BN¹¹⁺ at a bond length of 1, lowest δ state: a short moment bootstrap, with its complete proof

An electron moves around two fixed nuclei on the z axis: A, of charge 7, at z = −0.5, and B, of charge 5, at z = 0.5. Its distances are a from A and b from B. E is the lowest level with angular momentum 2 about the z axis. In atomic units, without the constant Coulomb energy between A and B,
  H = −∇²/2 + V, with V = −7/a − 5/b.
A large variational calculation gives a computed E, which guides the searches but is not used in the proofs. The task is to bound E from both sides without a basis set, by a proof that can be checked by hand.

Use the prolate spheroidal coordinates λ = a + b and μ = a − b, and let p = λ² − μ², so that λ ≥ 1, −1 ≤ μ ≤ 1 and V = 4μ/p − 24λ/p. The lowest state is unique and has no nodes beyond those that its symmetry forces, so it is χ times a function of λ and μ, where χ = (x + iy)². As ∇²χ = 0, ∇²(χf) = χΔf, where Δf = ∇²f + 2∇χ·∇f/χ. Then
  |∇λ|² = 4(λ² − 1)/p, |∇μ|² = 4(1 − μ²)/p, ∇λ·∇μ = 0, Δλ = 24λ/p, Δμ = −24μ/p.

Let ψ be the lowest state, ⟨X⟩ the mean of X with weight |ψ|², and g = ∇ ln(ψ/χ). For any function f, ⟨f(H − E)⟩ = 0, which after integrating by parts reads
  ⟨f|g|²/2 + f(V − E) − Δf/4⟩ = 0.
For any vector field Y, integrating by parts gives
  ⟨Y·g + div Y/2⟩ = 0,
where div includes the weight |χ|², so that div(h∇v) = ∇h·∇v + hΔv. Here Y and ∇f must stay bounded near the charges, have no jumps, and grow at most like a power, so that no boundary term is left. The bootstrap keeps a few of these identities, forgets that they come from a wave function, and allows any probability distribution of the configuration and of g that satisfies them. The bound is the lowest energy of any allowed distribution. An identity that this distribution already satisfies can't improve it alone. One that it violates may not either, if other distributions tie with it. To prove a bound, add the identities with multipliers, so that f and Y become sums. Completing the square in g gives
  ⟨f(V − E) − Δf/4 + div Y/2 − |Y|²/(2f)⟩ ≤ 0, provided that f ≥ 0.
So if the function in these brackets is nowhere negative with E₀ in place of E, then (E − E₀)⟨f⟩ ≥ 0, and E ≥ E₀. “Proved” means that this was verified rigorously for all configurations by Bernstein subdivision. Proved bounds are rounded outwards, the window comes from the printed bounds, and its percentage is rounded up. Limits are for ε → 0⁺, and a vanishing probability can still add to a mean that is large there. The distributions are rounded, so they meet even the kept identities only to within about 3% of their terms.

Each round scans a list of 7 simple identities for single additions, taking each f with its matching Y. It also looks for groups, by adding all the identities up to some degree and, if they gain, dropping the least useful in turn. It sets aside additions that gain too little, are numerically doubtful, or would bring more than 6 new identities or 11 in all. Of the rest it keeps the one with the largest estimate of ln(old gap/new gap)/(n + 1), even if another has a better bound. Here n is the number of identities added, and the gap is to the computed E. Any other additions shown are picked afterwards, and only if their bounds are worse and don't nearly tie. The tests on the distributions also come afterwards, and play no part in the choice.

Start with (1) and (2):
  (1) f = 1: ⟨|g|²⟩/2 + 4⟨μ/p⟩ − 24⟨λ/p⟩ − E = 0.
  (2) Y = ∇λ: ⟨∇λ·g⟩ + 12⟨λ/p⟩ = 0.
With f = 1 and Y = 2.34∇λ, E ≥ −11 is proved.
The allowed distribution with the lowest energy is about this one (computed), which no wave function has:
  probability 1 at λ = 1/ε + 1, μ = 0 (far away, in the midplane), with g = −2.34∇λ
  probability 1.6ε at λ = 1, μ = ε − 1 (at A), with g = −2.34∇λ

Round 1. Some of the candidate identities, tested on this distribution with E = −11:
  (3) Y = ∇μ: ⟨∇μ·g⟩ − 12⟨μ/p⟩ = 0.
    Here the left side is 0 + 9.60 ≈ 9.60.
  (4) Y = μ∇μ: ⟨μ∇μ·g⟩ + 2⟨1/p⟩ − 14⟨μ²/p⟩ = 0.
    Here the left side is 0 + 1.6 − 11.2 ≈ −9.6.
  (5) f = λ: ⟨λ|g|²⟩/2 − 6⟨λ/p⟩ − 24⟨λ²/p⟩ + 4⟨λμ/p⟩ − E⟨λ⟩ = 0.
    Here the left side tends to +∞.
  (6) Y = λ∇λ: ⟨λ∇λ·g⟩ + 14⟨λ²/p⟩ − 2⟨1/p⟩ = 0.
    Here the left side tends to −∞.
Adding identities to those kept so far would give (computed):
  (3) and (4): E ≥ −6.49
  (5) and (6): E ≥ −9.59
  (3): E ≥ −8.00
  (4): E ≥ −6.78
Keep (3) and (4). The optimum is near f = 1 and Y = 1.68∇λ + (0.376 − 0.477μ)∇μ.
The search goes on, and adds identities in one more round. A short proof is then sought for each round in turn, from the last back, and this is the latest round that gives one. The best bound proved along the way, by Bernstein subdivision, is E ≥ −6.469, with f = 1 + 0.245λ and Y = (1.726 + 0.44λ)∇λ + (0.57 − 0.73μ)∇μ.

For a short proof, settle for E₀ = −6.5. Try larger and larger scales for the multipliers, rounding them to whole numbers one at a time and optimizing the rest again. The shortest proof found has f = 19 and Y = 32∇λ + (7 − 9μ)∇μ. Then
  Δf = 0
  div Y = −12(3 − 64λ + 14μ − 21μ²)/p
  |Y|² = 4096(λ² − 1)/p + 4(1 − μ²)(7 − 9μ)²/p
  U = f(V − E₀) − Δf/4 + div Y/2 = 0.5(247p − 4(9 + 36λ + 4μ − 63μ²))/p
No term of f is negative, so it remains to show that 2fU ≥ |Y|². Multiply by D = λ² − μ², which is positive:
  2DU = −36 − 144λ − 16μ + 247λ² + 5μ²
  D|Y|² = −3900 − 504μ + 4096λ² + 128μ² + 504μ³ − 324μ⁴
  N = D(2fU − |Y|²) = 3216 − 2736λ + 200μ + 597λ² − 33μ² − 504μ³ + 324μ⁴
N/(Df²) is lowest near λ = 2.3, μ = −0.33, so try simple squares, including some that are small there, along with factors that can't be negative in any configuration, and choose among them by linear programming:
  N = 60(2 − λ)² + 36(1 + 3μ)²(1 − μ)² + 119(7 − 3λ)²/2 + 17(1 + 3μ)²(1 − μ)/2 + 9(1 + μ)³/2 + 23/2 + 3λ + 3λ²/2
In the final forms, every term is a product of squares and of factors that are nonnegative in the allowed ranges, so N ≥ 0 everywhere, and E ≥ −6.5.

For an upper bound, try ψ = χP exp(−S), with S = αλ and P a polynomial. With the parameters optimized (computed), a constant polynomial gives −6.340.
For one more term in it, 10 candidates are tried. The best, and a few of those that do clearly worse, would give:
  λμ²: −6.348
  λ²: −6.341
  μ: −6.384
  λ³: −6.341
  μ²: −6.349
Keep μ.
The other nine are tried for the next term, and are listed in the same way:
  λμ: −6.384
  λμ²: −6.396
  μ²: −6.398
Keep μ².

Take S = 5λ/3 and P = 7 − 3μ + 2μ². By the variational principle E ≤ ⟨WP² + |∇P|²/2⟩/⟨P²⟩, where ⟨X⟩ is now the mean of X with weight |χ|² exp(−2S). Here
  W = V + ΔS/2 − |∇S|²/2 = 2(25 − 18λ + 18μ − 25λ²)/(9p)
  P² = 49 − 42μ + 37μ² − 12μ³ + 4μ⁴
  |∇P|²/2 = 2(9 − 24μ + 7μ² + 24μ³ − 16μ⁴)/p
The volume element times |χ|² is proportional to (1 − μ²)²(λ² − 1)²(λ² − μ²), with μ from −1 to 1 and λ from 1 to ∞. Every integrand is then a polynomial times exp(−kλ), and the integrals Aₙ of λⁿ exp(−kλ) obey Aₙ = A₀ + nAₙ₋₁/k.
With the exact means, ⟨P²⟩ ≈ 54.246 and ⟨WP² + |∇P|²/2⟩ ≈ −347.04, which proves E ≤ −6.397.

Together, −6.5 ≤ E ≤ −6.397, a window of 0.103. The continuum for this symmetry starts at 0, so the state is bound, and the window is at most 1.7% of its binding energy.